Three lower bounds compared for a particle on the 3-sphere

(a) A particle on the unit 3-sphere has H = −∇² + V with V = −cos θ − (1/4) cos²θ (ħ²/2m = 1), where θ is the angle from a pole. E₀ is its lowest energy. Bound E₀ by a solvable potential, by a factorization and by Temple's inequality.
(b) As in (a), with V = −cos θ − (1/2) cos²θ.

Bounds are rounded outwards (lower ones down, upper ones up), and energy variances are rounded up. Gaps, percentages and ratios of misses come from the rounded numbers as printed.

(a) The ground state has no node, so work among functions of θ alone. Here ∇²ψ = ψ″ + 2ψ′ cot θ, with weight sin²θ. With c = cos θ ∈ [−1, 1], V = −c²/4 − c.

Without V, level n is n(n + 2). Since
  V + 5/4 = −c²/4 − c + 5/4 = (1 − c)(c/4 + 5/4) ≥ 0
min–max gives E₀ ≥ −5/4.

For real W(θ), integrating ‖ψ′ + Wψ‖² by parts gives H = A†A + U, with A = d/dθ + W and U = V + div W − W², where div W = W′ + 2W cot θ. As A†A ≥ 0, E₀ ≥ inf U, and a number lies under U if the difference can be written with no negative term. With W = a sin θ, U = (a² − 1/4)c² + (3a − 1)c − a², and inf U is largest near a = 0.333. For W = (1/3) sin θ,
  div W = c and W² = 1/9 − c²/9
  U = −5c²/36 − 1/9
  U + 1/4 = 5/36 − 5c²/36 = (5/36)(1 − c²) ≥ 0
so E₀ ≥ −1/4 = −0.25.

Let E₁ be the next level in this sector. Without V, level n is n(n + 2). Since
  V + 5/4 = −c²/4 − c + 5/4 = (1 − c)(c/4 + 5/4) ≥ 0
min–max gives E₁ ≥ 3 − 5/4 = 7/4. If E₁ ≥ ρ, then (H − E₀)(H − ρ) ≥ 0, so a state of mean energy η < ρ and variance σ² gives Temple's bounds η − σ²/(ρ − η) ≤ E₀ ≤ η.

For ψ = 1 + c/3 + c²/15, Hψ = −c⁴/60 − 3c³/20 − c²/20 − 2/15. Averaging over the normalized measure, ⟨cⁿ⁺²⟩/⟨cⁿ⟩ = (n + 1)/(n + 4) and odd moments vanish, so ⟨c²⟩ = 1/4, ⟨c⁴⟩ = 1/8, ⟨c⁶⟩ = 5/64 and ⟨c⁸⟩ = 7/128. Then
  ‖ψ‖² = ⟨c⁴/225 + 2c³/45 + 11c²/45 + 2c/3 + 1⟩ = 1/1800 + 11/180 + 1 = 637/600
  (ψ, Hψ) = ⟨−c⁶/900 − 7c⁵/450 − 7c⁴/100 − c³/6 − 53c²/900 − 2c/45 − 2/15⟩ = −1/11520 − 7/800 − 53/3600 − 2/15 = −9037/57600
  ‖Hψ‖² = ⟨c⁸/3600 + c⁷/200 + 29c⁶/1200 + 3c⁵/200 + c⁴/144 + c³/25 + c²/75 + 4/225⟩ = 7/460800 + 29/15360 + 1/1152 + 1/300 + 4/225 = 2201/92160
so η = (−9037/57600)/(637/600) = −1291/8736 and σ² = (2201/92160)/(637/600) − (1291/8736)² < 0.000657. Thus E₀ ≥ −1291/8736 − 0.000657/(7/4 + 1291/8736) > −0.14813.

So −0.14813 ≤ E₀ ≤ −0.14777, a gap of 0.033% of the zero-point energy (1.10). Numerically (uncertified) E₀ ≈ −0.147884. On the same scale the lower bounds −1.25000, −0.25000 and −0.14813 miss it by 100%, 9.3% and 0.022%, and the upper by 0.010%. Here Temple's inequality comes 0.102116/0.000246 ≈ 415 times closer than the factorization.

(b) With c = cos θ ∈ [−1, 1], V = −c²/2 − c.

Without V, level n is n(n + 2). Since
  V + 3/2 = −c²/2 − c + 3/2 = (1 − c)(c/2 + 3/2) ≥ 0
min–max gives E₀ ≥ −3/2.

With W = a sin θ, U = (a² − 1/2)c² + (3a − 1)c − a², and inf U is largest near a = 0.333. For W = (1/3) sin θ,
  div W = c and W² = 1/9 − c²/9
  U = −7c²/18 − 1/9
  U + 1/2 = 7/18 − 7c²/18 = (7/18)(1 − c²) ≥ 0
so E₀ ≥ −1/2 = −0.5.

Without V, level n is n(n + 2). Since
  V + 3/2 = −c²/2 − c + 3/2 = (1 − c)(c/2 + 3/2) ≥ 0
min–max gives E₁ ≥ 3 − 3/2 = 3/2.

For ψ = 1 + 7c/20 + c²/10, Hψ = −c⁴/20 − 11c³/40 − c²/20 + c/20 − 1/5. Averaging over the normalized measure, ⟨cⁿ⁺²⟩/⟨cⁿ⟩ = (n + 1)/(n + 4) and odd moments vanish, so ⟨c²⟩ = 1/4, ⟨c⁴⟩ = 1/8, ⟨c⁶⟩ = 5/64 and ⟨c⁸⟩ = 7/128. Then
  ‖ψ‖² = ⟨c⁴/100 + 7c³/100 + 129c²/400 + 7c/10 + 1⟩ = 1/800 + 129/1600 + 1 = 1731/1600
  (ψ, Hψ) = ⟨−c⁶/200 − 9c⁵/200 − 121c⁴/800 − 23c³/80 − 21c²/400 − c/50 − 1/5⟩ = −1/2560 − 121/6400 − 21/1600 − 1/5 = −119/512
  ‖Hψ‖² = ⟨c⁸/400 + 11c⁷/400 + 129c⁶/1600 + 9c⁵/400 − c⁴/200 + 21c³/200 + 9c²/400 − c/50 + 1/25⟩ = 7/51200 + 129/20480 − 1/1600 + 9/1600 + 1/25 = 5267/102400
so η = (−119/512)/(1731/1600) = −2975/13848 and σ² = (5267/102400)/(1731/1600) − (2975/13848)² < 0.00139. Thus E₀ ≥ −2975/13848 − 0.00139/(3/2 + 2975/13848) > −0.21565.

So −0.21565 ≤ E₀ ≤ −0.21483, a gap of 0.064% of the zero-point energy (1.29). Numerically (uncertified) E₀ ≈ −0.214960. On the same scale the lower bounds −1.50000, −0.50000 and −0.21565 miss it by 100%, 22% and 0.053%, and the upper by 0.010%. Here Temple's inequality comes 0.28504/0.00069 ≈ 413 times closer than the factorization.